Adsorbed layer on the stuffed kagome lattice, with V₁, V₁′, V₂′, W, ε_A and ε_B

The infinite stuffed kagome lattice consists of the integer points (x, y), of type A where x and y are both even and B elsewhere, with metric R² = x² + xy + y². Each site has an occupation n = 0 or 1, and H = Σ V nᵢnⱼ + Σ W nᵢnⱼnₖ, counting each pair once, with couplings labelled by symmetry class. A particle also costs ε_A on type A and ε_B on type B. The particles model adatoms on the top (A) and bridge (B) sites of a close-packed layer, ignoring any lower symmetry of the substrate. W acts on every image of the equilateral triangle (0,0), (1,0), (0,1) (3/2 per site).

class | R² | example | pairs per site
1 | 1 | (0,0) to (1,0), A–B | 3/2
1′ | 1 | (1,0) to (0,1), B–B | 3/2
2′ | 3 | (−1,0) to (0,1), B–B | 3/2

Bound the least energy per site E₀ at each coverage θ from 0 to 1, for (V₁, V₁′, V₂′, W, ε_A, ε_B) = (12, 12, −8, −6, 1, 0), (10, 7, −3, 1, 0, 10), (20, 5, 7, 10, 0, 16), (20, 15, 3, 11, 13, 0) and (6, 6, 1, −3, 4, 0).

With spatial averages θ = ⟨n⟩, P = ⟨nᵢnⱼ⟩ and T = ⟨nᵢnⱼnₖ⟩, the energy per site is E = (3/2)V₁P₁ + (3/2)V₁′P₁′ + (3/2)V₂′P₂′ + (3/2)WT + (1/4)ε_A θ_A + (3/4)ε_B θ_B. An inequality that holds in every state of a small cluster can be averaged over all the cluster's symmetry images. That makes it a linear constraint on these moments in any configuration, periodic or not. Below, a, b, c, … are the values on a cluster's sites, in order, and brackets give the classes of their pairs. Coexisting domains of two structures attain the chord between their points (θ, E). Kanamori's method proves a chord to be E₀ by writing E minus the chord as a sum of nonnegative terms. Overall θ = (θ_A + 3θ_B)/4.

For (12, 12, −8, −6, 1, 0), E = (1/4)θ_A + 18P₁ + 18P₁′ − 12P₂′ − 9T. A search of periodic cells suggests these structures, with moments (θ_A, θ_B, P₁, P₁′, P₂′, T):
I: the empty lattice; (0, 0, 0, 0, 0, 0); θ = 0, E = 0
II: particles only at (0,1), (3,1), (1,2), with periods (2,2), (−2,4) (12-site √3×√3 cell); (0, 1/3, 0, 0, 1/3, 0); θ = 1/4, E = −4
III: particles only where x − y ≡ 0 mod 3 (12-site √3×√3 cell); (1/3, 1/3, 0, 0, 1/3, 0); θ = 1/3, E = −47/12
IV: particles only at (1,0), (0,1), (2,1), (3,1), (1,2), (1,3), with periods (2,2), (−2,4) (12-site √3×√3 cell); (0, 2/3, 0, 1/3, 2/3, 0); θ = 1/2, E = −2
V: vacancies on type A and particles on type B; (0, 1, 0, 1, 1, 0); θ = 3/4, E = 6
VI: the full lattice; (1, 1, 1, 1, 1, 1); θ = 1, E = 61/4

On the pair a (−1,0), b (0,1) [types BB; in class 2′], L₁ = ⟨a(1−b)⟩ = θ_B − P₂′ ≥ 0.
On the equilateral triangle a (0,0), b (1,0), c (0,1) [types ABB; ab, ac in class 1; abc in T], ⟨ab(1−c) + ac(1−b)⟩ = 2P₁ − 2T, so L₂ = P₁ − T ≥ 0.
Chord I–II is exact, as E + 16θ = 12L₁ + 9L₂ + (17/4)θ_A + 9P₁ + 18P₁′ ≥ 0.
On (1,0), (0,1), (1,1) [types BBB; all pairs in class 1′], the integer N = a+b+c has ⟨N⟩ = 3θ_B and ⟨N²⟩ = 3θ_B + 6P₁′, so (N−1)(N−2) ≥ 0 gives L₃ = 1 − 3θ_B + 3P₁′ ≥ 0.
Chord II–III is exact, as E − (θ − 17/4) = 12L₁ + 9L₂ + (17/4)L₃ + 9P₁ + (21/4)P₁′ ≥ 0.
On (0,0), (1,0), (0,1) [types ABB; ab, ac in class 1; bc in 1′; abc in T], L₄ = ⟨(1−a)(1−b)(1−c)⟩ = 1 − θ_A − 2θ_B + 2P₁ + P₁′ − T ≥ 0.
Chord III–IV is exact, as E − ((23/2)θ − 31/4) = 12L₁ + (51/8)L₂ + (41/8)L₃ + (21/8)L₄ + (51/8)P₁ ≥ 0.
On (1,0), (0,1) [types BB; in class 1′], L₅ = ⟨(1−a)(1−b)⟩ = 1 − 2θ_B + P₁′ ≥ 0.
Chord IV–V is exact, as E − (32θ − 18) = 12L₁ + 9L₄ + 9L₅ + (5/4)θ_A ≥ 0.
Chord V–VI is exact, as E − (37θ − 87/4) = (33/4)L₁ + 9L₄ + 9L₅ + (15/4)(1 − P₂′) ≥ 0.

So at chemical potential μ the ground state has θ = 1/4 for −16 < μ < 1, θ = 1/3 for 1 < μ < 23/2, θ = 1/2 for 23/2 < μ < 32 and θ = 3/4 for 32 < μ < 37. A linear program at fixed θ also bounds E₀, starting from the range that the one-site moments leave each term alone (Fréchet's inequalities). The table gives its bound at the θ of II, III, IV and V as larger clusters are admitted, and the worst gap there, relative to the 7 by which IV beats a random arrangement with the same θ, which has E = 5.

θ | 1/4 | 1/3 | 1/2 | 3/4 | gap
each term alone (Fréchet) | −83/16 | −83/12 | −83/8 | 39/16 | 120%
plus L on ≤ 3 sites | −4 | −47/12 | −2 | 6 | 0

For (10, 7, −3, 1, 0, 10), E = (15/2)θ_B + 15P₁ + (21/2)P₁′ − (9/2)P₂′ + (3/2)T. The candidates are:
I: θ = 0, E = 0
VII: particles on type A and vacancies on type B; (1, 0, 0, 0, 0, 0); θ = 1/4, E = 0
III: θ = 1/3, E = 1
IV: θ = 1/2, E = 11/2
VIII: vacancies only where x − y ≡ 0 mod 3 (12-site √3×√3 cell); (2/3, 2/3, 1/3, 1/3, 2/3, 0); θ = 2/3, E = 21/2
V: θ = 3/4, E = 27/2
VI: θ = 1, E = 30

Chord I–VII is exact, as E = (9/2)L₁ + 3θ_B + 15P₁ + (21/2)P₁′ + (3/2)T ≥ 0.
Chord VII–III is exact, as E − (12θ − 3) = (9/2)L₁ + 3L₄ + 9P₁ + (15/2)P₁′ + (9/2)T ≥ 0.
Chord III–IV is exact, as E − (27θ − 8) = (9/2)L₁ + (5/4)L₃ + (27/4)L₄ + (3/2)P₁ + (33/4)T ≥ 0.
Chord IV–VIII is exact, as E − (30θ − 19/2) = (9/2)L₁ + (1/2)L₃ + (15/2)L₄ + (3/2)L₅ + 9T ≥ 0.
On the sites of L₄, ⟨b(1−a)(1−c) + c(1−a)(1−b)⟩ = 2θ_B − 2P₁ − 2P₁′ + 2T, so L₆ = θ_B − P₁ − P₁′ + T ≥ 0.
Chord VIII–V is exact, as E − (36θ − 27/2) = (9/2)L₁ + 9L₄ + (9/2)L₅ + 3L₆ + (15/2)T ≥ 0.
Chord V–VI is exact, as E − (66θ − 36) = (33/2)L₄ + 12L₅ + 18L₆ + 3(1 − θ_B) + (9/2)(1 − P₂′) ≥ 0.
So θ = 1/4 for 0 < μ < 12, θ = 1/3 for 12 < μ < 27, θ = 1/2 for 27 < μ < 30, θ = 2/3 for 30 < μ < 36 and θ = 3/4 for 36 < μ < 66.

For (20, 5, 7, 10, 0, 16), E = 12θ_B + 30P₁ + (15/2)P₁′ + (21/2)P₂′ + 15T. The candidates are:
I: θ = 0, E = 0
VII: θ = 1/4, E = 0
IX: particles only where x + y ≡ 1 mod 2 (4-site cell); (0, 2/3, 0, 1/3, 1/3, 0); θ = 1/2, E = 14
V: θ = 3/4, E = 30
VI: θ = 1, E = 75

Chord I–VII is exact, as E = 12θ_B + 30P₁ + (15/2)P₁′ + (21/2)P₂′ + 15T ≥ 0.
On (−1,0), (0,0), (0,1) [types BAB; ab, bc in 1; ac in 2′], (a+b+c−1)(a+b+c−2) ≥ 0 gives L₇ = 1 − θ_A − 2θ_B + 2P₁ + P₂′ ≥ 0.
On the centred triangle a (1,−1), b (−1,0), c (0,0), d (0,1) [types BBAB; ac, bc, cd in 1; ab, ad, bd in 2′], N = a+b+c+d has ⟨N⟩ = θ_A + 3θ_B and ⟨N²⟩ = θ_A + 3θ_B + 6P₁ + 6P₂′, so (N−1)(N−2) ≥ 0 gives L₈ = 1 − θ_A − 3θ_B + 3P₁ + 3P₂′ ≥ 0.
Chord VII–IX is exact, as E − (56θ − 14) = (15/2)L₄ + (9/2)L₇ + 2L₈ + (45/2)T ≥ 0.
On the rhombus a (0,0), b (1,0), c (−1,1), d (0,1) [types ABBB; ab, ac, ad in 1; bd, cd in 1′; bc in 2′], N = a+b+c+d has ⟨N⟩ = θ_A + 3θ_B and ⟨N²⟩ = θ_A + 3θ_B + 6P₁ + 4P₁′ + 2P₂′, so (N−2)(N−3) ≥ 0 gives L₉ = 3 − 2θ_A − 6θ_B + 3P₁ + 2P₁′ + P₂′ ≥ 0.
Chord IX–V is exact, as E − (64θ − 18) = (7/2)L₄ + (17/2)L₇ + 2L₉ + (37/2)T ≥ 0.
On the sites of L₁, L₁₀ = ⟨(1−a)(1−b)⟩ = 1 − 2θ_B + P₂′ ≥ 0.
Chord V–VI is exact, as E − (180θ − 105) = 45L₄ + (45/2)L₅ + 60L₆ + (21/2)L₁₀ + 27(1 − θ_B) ≥ 0.
So θ = 1/4 for 0 < μ < 56, θ = 1/2 for 56 < μ < 64 and θ = 3/4 for 64 < μ < 180.

For (20, 15, 3, 11, 13, 0), E = (13/4)θ_A + 30P₁ + (45/2)P₁′ + (9/2)P₂′ + (33/2)T. The candidates are:
I: θ = 0, E = 0
X: particles only at (1,0), with periods (2,0), (0,2) (4-site cell); (0, 1/3, 0, 0, 0, 0); θ = 1/4, E = 0
III: θ = 1/3, E = 31/12
IX: θ = 1/2, E = 9
V: θ = 3/4, E = 27
VI: θ = 1, E = 307/4

Chord I–X is exact, as E = (13/4)θ_A + 30P₁ + (45/2)P₁′ + (9/2)P₂′ + (33/2)T ≥ 0.
On the sites of L₉, N = a+b+c+d has ⟨N⟩ = θ_A + 3θ_B and ⟨N²⟩ = θ_A + 3θ_B + 6P₁ + 4P₁′ + 2P₂′, so (N−1)(N−2) ≥ 0 gives L₁₁ = 1 − θ_A − 3θ_B + 3P₁ + 2P₁′ + P₂′ ≥ 0.
Chord X–III is exact, as E − (31θ − 31/4) = (13/4)L₃ + (9/2)L₁₁ + (33/2)P₁ + (15/4)P₁′ + (33/2)T ≥ 0.
Chord III–IX is exact, as E − ((77/2)θ − 41/4) = (31/8)L₃ + (15/8)L₄ + (9/2)L₁₁ + (51/4)P₁ + (147/8)T ≥ 0.
Chord IX–V is exact, as E − (72θ − 27) = (23/4)L₄ + (31/4)L₅ + (9/2)L₉ + 5P₁ + (89/4)T ≥ 0.
Chord V–VI is exact, as E − (199θ − 489/4) = (93/2)L₄ + 39L₅ + 63L₆ + (9/2)L₁₀ + (129/4)(1 − θ_B) ≥ 0.
So θ = 1/4 for 0 < μ < 31, θ = 1/3 for 31 < μ < 77/2, θ = 1/2 for 77/2 < μ < 72 and θ = 3/4 for 72 < μ < 199.

For (6, 6, 1, −3, 4, 0), E = θ_A + 9P₁ + 9P₁′ + (3/2)P₂′ − (9/2)T. The candidates are:
I: θ = 0, E = 0
X: θ = 1/4, E = 0
III: θ = 1/3, E = 5/6
IX: θ = 1/2, E = 7/2
XI: vacancies only at (0,1), with periods (2,0), (0,2) (4-site cell); (1, 2/3, 2/3, 1/3, 1/3, 1/3); θ = 3/4, E = 9
VI: θ = 1, E = 16

Chord I–X is exact, as E = (9/2)L₂ + θ_A + (9/2)P₁ + 9P₁′ + (3/2)P₂′ ≥ 0.
Chord X–III is exact, as E − (10θ − 5/2) = (9/2)L₂ + L₃ + (3/2)L₁₁ + 3P₁′ ≥ 0.
On the rhombus a (0,0), b (1,0), c (−1,1), d (0,1) [types ABBB; ab, ac, ad in 1; bd, cd in 1′; bc in 2′; abd, acd in T], L₁₂ = ⟨abc(1−d) + ad(1−b)(1−c) + bcd(1−a) + (1−a)(1−b)(1−c)(1−d)⟩ = 1 − θ_A − 3θ_B + 4P₁ + 2P₁′ + P₂′ − 4T ≥ 0.
Chord III–IX is exact, as E − (16θ − 9/2) = L₂ + (3/2)L₃ + (3/2)L₄ + L₁₁ + (1/2)L₁₂ ≥ 0.
Chord IX–XI is exact, as E − (22θ − 15/2) = (3/2)L₃ + (9/2)L₄ + (3/2)L₁₀ ≥ 0.
Chord XI–VI is exact, as E − (28θ − 12) = (9/2)L₄ + (9/2)L₅ + (3/2)L₁₀ + (3/2)(1 − θ_A) ≥ 0.
So θ = 1/4 for 0 < μ < 10, θ = 1/3 for 10 < μ < 16, θ = 1/2 for 16 < μ < 22 and θ = 3/4 for 22 < μ < 28. At θ = 1/3 the linear program's bound, with Fréchet's inequalities always kept, drops from 5/6 to 1/2 without L₃. No other single L matters there.

The searches whose results were kept took 0.6 s.